Weighted cluster bounds for the ionic Hubbard model on a two-dimensional net with hexagons, 10-rings and six sites per cell at n = 1

Spin-½ electrons move on an infinite two-dimensional lattice with sites A, B, C, D, E and F in each cell. Each cell's bonds, with the far end's cell offset in brackets, are of six types:
  α: A–E
  β: B–C, C–B(1,0)
  γ: B–E
  δ: B–F
  ζ: D–E, E–D(1,0)
  θ: F–A(1,1)
Coordination numbers are 2 for A, C, D and F, and 4 for B and E.

  H = −Σ_bonds t T_ij + Σ_sites [(U/2) q_i² + ε q_i],

with T_ij = Σ_σ (c†_iσ c_jσ + h.c.) and q_i = n_i − 1. Here t = 1 and U = 4; ε = 0.5 on A, B and D; ε = −0.5 on C, E and F. There is n = 1 electron per site, and e is the ground-state energy per site. How well do clusters of 2 to 8 sites, and stars, bound e from below?

Bounds are rounded outwards (lower ones down, upper ones up), and levels are rounded down unless marked “about”. Unless stated otherwise, gaps and percentages come from the printed numbers.

Single bonds. Sharing each site's terms equally among its bonds writes H as a sum of two-site operators h.
  α, 1 per cell (1 = A, 2 = E): h = −T_12 + q_1² + 0.5 q_2² + 0.25 q_1 − 0.125 q_2. Its lowest level, with two electrons, is −1.4019.
  β, 2 per cell (1 = B, 2 = C): h = −T_12 + 0.5 q_1² + q_2² + 0.125 q_1 − 0.25 q_2. Its lowest level, with two electrons, is −1.4019.
  γ, 1 per cell (1 = B, 2 = E): h = −T_12 + 0.5(q_1² + q_2²) + 0.125 q_1 − 0.125 q_2. Its lowest level, with two electrons, is −1.5708.
  δ, 1 per cell (1 = B, 2 = F): the same h as β.
  ζ, 2 per cell (1 = D, 2 = E): the same h as α.
  θ, 1 per cell (1 = F, 2 = A): h = −T_12 + (q_1² + q_2²) − 0.25 q_1 + 0.25 q_2. Its lowest level, with two electrons, is −1.2576.
The minima add, so e ≥ [−1.4019 + 2 × (−1.4019) − 1.5708 − 1.4019 + 2 × (−1.4019) − 1.2576]/6 = −1.8733.

Stars. Give each site its own terms and half of each of its bonds. Its neighbours then enter through a single orbital 2, with hopping ½√(Σt²).
  A: Σt² = 2 × 1², so h = −√0.5 T_12 + 2 q_1² + 0.5 q_1, with lowest level −0.7517 at N = 2.
  B: Σt² = 4 × 1², so h = −T_12 + 2 q_1² + 0.5 q_1, with lowest level −1.2576 at N = 2.
  C: Σt² = 2 × 1², so h = −√0.5 T_12 + 2 q_1² − 0.5 q_1, with lowest level −0.7517 at N = 2.
  D: Σt² = 2 × 1², so h = −√0.5 T_12 + 2 q_1² + 0.5 q_1, with lowest level −0.7517 at N = 2.
  E: Σt² = 4 × 1², so h = −T_12 + 2 q_1² − 0.5 q_1, with lowest level −1.2576 at N = 2.
  F: Σt² = 2 × 1², so h = −√0.5 T_12 + 2 q_1² − 0.5 q_1, with lowest level −0.7517 at N = 2.
So e ≥ [−0.7517 − 1.2576 − 0.7517 − 0.7517 − 1.2576 − 0.7517]/6 ≥ −0.9204.

Upper bounds come from trial states. Uncorrelated sites, filled at random so as to minimize just the on-site terms, have energy 0. A Hartree–Fock state (local spins up to 0.39, hardly any net spin) gives e ≤ −0.6105. Separate strips holding 11/12 of the bonds, in matrix-product states of bond dimension 120, give e ≤ −0.6457. A gap is the distance from a lower bound to −0.6457, relative to the energy 0.6457 gained over the uncorrelated sites.

Anderson's clusters. Averaging a ground state over the lattice's symmetries keeps its energy and gives equivalent terms equal means. So if a cluster operator h has the same total coefficient, for each type of term, as one cell of H − μ Σ q_i, then 6e = ⟨h⟩, which is at least the lowest level λ of h over all sectors of particle number and Sᶻ. Each bound has its own best μ, and a cluster's means refer to a mixture of the lowest states of h with the right density. Several clusters (I, II, …) may share h, and then their λ add. In equal sharing, each of them counts once for every symmetric copy that it has per cell. The table gives the lower bound on e when each total is shared equally, and when the shares are optimized. Sites are named by position, so B10 is site B of cell (1,0).
row | sites | shape | bonds | largest sector | equal weights | optimized | gap | seconds
(a) | A00 D00 E00; B00 C00 E00; B00 F00 A11 | path; path; path | 1α 1ζ; 1β 1γ; 1δ 1θ | 9 | −1.3029 | −1.2442 | 93% | 0.1
(b) | B00 C00 E00 D10; B00 F00 A11 E11 | path; path | 1β 1γ 1ζ; 1α 1δ 1θ | 36 | −1.3573 | −1.3524 | 109% | 0.1
(c) | A00 B00 C00 E00 D10; C00 B10 C10 F10 A21 | tree; tree | 1α 1β 1γ 1ζ; 2β 1δ 1θ | 100 | −1.1038 | −1.0118 | 57% | 0.4
(d) | B00 C00 F00 A11 E11; A00 B00 D00 E00 D10 | path; star | 1α 1β 1δ 1θ; 1α 1γ 2ζ | 100 | −1.1186 | −1.0243 | 59% | 0.4
(e) | A00 B00 C00 E00 F00 D10; C00 B10 C10 E10 F10 A21 | tree; tree | 1α 1β 1γ 1δ 1ζ; 2β 1γ 1δ 1θ | 400 | −1.1567 | −0.9818 | 52% | 2
(f) | B00 C00 E00 F00 A11 E11; F00 A11 B11 D11 E11 D21 | tree; tree | 1α 1β 1γ 1δ 1θ; 1α 1γ 2ζ 1θ | 400 | −1.0892 | −0.9537 | 48% | 1
(g) | A00 B00 C00 E00 F00 D10 A11 | tree | 1α 1β 1γ 1δ 1ζ 1θ | 1225 | −1.1294 | −1.1222 | 74% | 1
(h) | B00 C00 E00 F00 D10 A11 E11 | tree | 1α 1β 1γ 1δ 1ζ 1θ | 1225 | −1.1925 | −1.1814 | 83% | 0.9
(i) | C00 A10 B10 C10 D10 E10 F10 A21 | tree | 1α 2β 1γ 1δ 1ζ 1θ | 4900 | −0.9887 | −0.9765 | 51% | 10
(j) | B00 F00 C01 A11 B11 D11 E11 D21 | tree | 1α 1β 1γ 1δ 2ζ 1θ | 4900 | −1.0509 | −1.0416 | 61% | 7
With equal weights (b), (e), (g) and (h) each lose to some smaller cluster. Optimized, (e) with 6 sites beats every equal-weight row. No row reaches the star bound.

Number the sites as listed, from 1. Row (a) has bonds α 13, ζ 23 in I, β 12, γ 13 in II and δ 12, θ 23 in III. Its optimized weights, at μ = −0.31, round to
  h on I = −T_13 − 2 T_23 + 0.43 q_1² + 2 q_2² + 2.08 q_3² + 0.35 q_1 + 0.81 q_2 − 0.18 q_3.
  h on II = −2 T_12 − T_13 + 2.15 q_1² + 2 q_2² − 0.08 q_3² + 0.63 q_1 − 0.19 q_2 − 0.01 q_3.
  h on III = −T_12 − T_23 + 1.57 q_3² − 0.15 q_1² + 2 q_2² + 0.46 q_3 + 0.18 q_1 − 0.19 q_2.
With 0, 1, 2, … electrons the lowest levels are about 3.53, −0.43, −2.860, −2.858, −2.11, 0.98, 5.49 on I; 3.64, −0.35, −2.886, −2.894, −2.895, 0.01, 4.50 on II; 2.97, −0.04, −1.713, −1.713, −1.32, 0.78, 3.87 on III. The proved minima give e ≥ [−2.8596 − 2.8954 − 1.7134]/6 ≥ −1.2448. A separate certificate, not shown, has less rounded coefficients, and its own minima over all particle numbers give −1.2442.

Row (c) has bonds α 14, β 23, γ 24, ζ 45 in I and β 12 23, δ 24, θ 45 in II. Its optimized weights, at μ = 0.18, round to
  h on I = −T_14 − 0.02 T_23 − T_24 − 2 T_45 + 0.23 q_1² − 0.05 q_2² + 0.03 q_3² + 2 q_5² + 2 q_4² + 0.14 q_1 − 0.01 q_2 + 0.01 q_3 + 0.32 q_5 − 0.68 q_4.
  h on II = −1.98(T_12 + T_23)/2 − T_24 − T_45 + 1.77 q_5² + 2.05 q_2² + 1.97(q_1² + q_3²)/2 + 2 q_4² + 0.18 q_5 + 0.33 q_2 − 0.69(q_1 + q_3)/2 − 0.68 q_4.
The levels are about 4.43, −0.10, −3.16, −3.350, −3.379, −3.386, −3.352, −3.30, −2.89, −0.10, 3.99 on I; 8.65, 4.79, 1.71, −0.21, −1.84, −2.685, −2.38, −1.28, 0.47, 3.31, 6.93 on II. The proved minima give e ≥ [−3.3862 − 2.6850]/6 ≥ −1.0119. A separate certificate with less rounded coefficients gives −1.0118.

Row (f) has bonds α 56, β 12, γ 13, δ 14, θ 45 in I and α 25, γ 35, ζ 45 56, θ 12 in II. In its certificate, at μ = −0.17, h is the sum over rows of the coefficient times the average of the operators.
operators | equal share | mean at equal shares (uncertified) | optimized coefficient, rounded
T_ij on α bonds, total −1:
  I: T_56 | 2/3 | 1.29 | −0.33
  II: T_25 | 1/3 | 0.33 | −0.67
T_ij on γ bonds, total −1:
  I: T_13 | 2/3 | 0.48 | −0.62
  II: T_35 | 1/3 | 0.39 | −0.38
T_ij on θ bonds, total −1:
  I: T_45 | 2/3 | 0.93 | −0.81
  II: T_12 | 1/3 | 1.43 | −0.19
q_i² on A, total 2:
  I: q_5² | 2/3 | 0.25 | 1.24
  II: q_2² | 1/3 | 0.18 | 0.76
q_i² on B, total 2:
  I: q_1² | 2/3 | 0.36 | 2.02
  II: q_3² | 1/3 | 0.03 | −0.02
q_i² on E, total 2:
  I: q_3² | 2/5 | 0.05 | −0.01
  I: q_6² | 2/5 | 0.18 | −0.02
  II: q_5² | 1/5 | 0.40 | 2.03
q_i² on F, total 2:
  I: q_4² | 2/3 | 0.18 | 1.95
  II: q_1² | 1/3 | 0.17 | 0.05
q_i on A, total 0.67:
  I: q_5 | 2/3 | −0.08 | 0.42
  II: q_2 | 1/3 | −0.06 | 0.25
q_i on B, total 0.67:
  I: q_1 | 2/3 | −0.09 | 0.68
  II: q_3 | 1/3 | −0.002 | −0.01
q_i on E, total −0.33:
  I: q_3 | 2/5 | 0.0003 | 0
  I: q_6 | 2/5 | 0.04 | 0
  II: q_5 | 1/5 | 0.06 | −0.33
q_i on F, total −0.33:
  I: q_4 | 2/3 | 0.04 | −0.35
  II: q_1 | 1/3 | 0.07 | 0.02
The terms that leave no choice add −2 T_12 − T_14 + 2 q_2² − 0.33 q_2 on I; −2(T_45 + T_56)/2 + 2(q_4² + q_6²)/2 + 0.67(q_4 + q_6)/2 on II.
The levels are about 6.76, 2.58, −0.70, −2.56, −3.712, −3.719, −3.718, −3.716, −3.704, −2.32, −0.22, 3.06, 7.60 on I; 4.22, 0.90, −1.03, −1.53, −1.90, −2.003, −2.005, −2.004, −1.83, −0.95, 0.07, 2.32, 5.42 on II. The proved minima give e ≥ [−3.7186 − 2.0054]/6 = −0.9540. A separate certificate with less rounded coefficients gives −0.9537. Equal weights let ⟨T_56⟩ in I exceed ⟨T_25⟩ in II by 0.96, and the optimum brings both to about 0.66.

Reweighting (f) gains 0.1355, or 31% of its gap at equal weights. By the unrounded bounds of separate runs, reweighting only q_i² gives 58% of that gain, only T_ij gives 17% and only q_i gives 6%. Reweighting all but q_i² gives 22%, all but T_ij gives 68% and all but q_i gives 90%.

The gap 0.3080 of (f) splits among the terms of H by the difference of their uncertified means:
term | coefficient per site | mean in the bound | in the best trial state | part of the gap
T_ij on β bonds | −1/3 | 1.664 | 0.786 | 0.293
T_ij on γ bonds | −1/6 | 0.519 | 0.649 | −0.022
T_ij on δ bonds | −1/6 | 0.519 | 0.658 | −0.023
T_ij on ζ bonds | −1/3 | 1.101 | 0.787 | 0.105
T_ij on θ bonds | −1/6 | 1.342 | 1.230 | 0.019
q_i² on B | 1/3 | 0.326 | 0.279 | −0.016
q_i² on C | 1/3 | 0.294 | 0.184 | −0.037
q_i² on E | 1/3 | 0.311 | 0.279 | −0.011
Ten smaller terms, not listed, make up −0.0001.

Result: −0.9204 ≤ e ≤ −0.6457, a gap of 43%. The lower bound comes from the stars, as worked above. The best mean-field energy found, −0.6105, is too high by 0.0352 to 0.3099.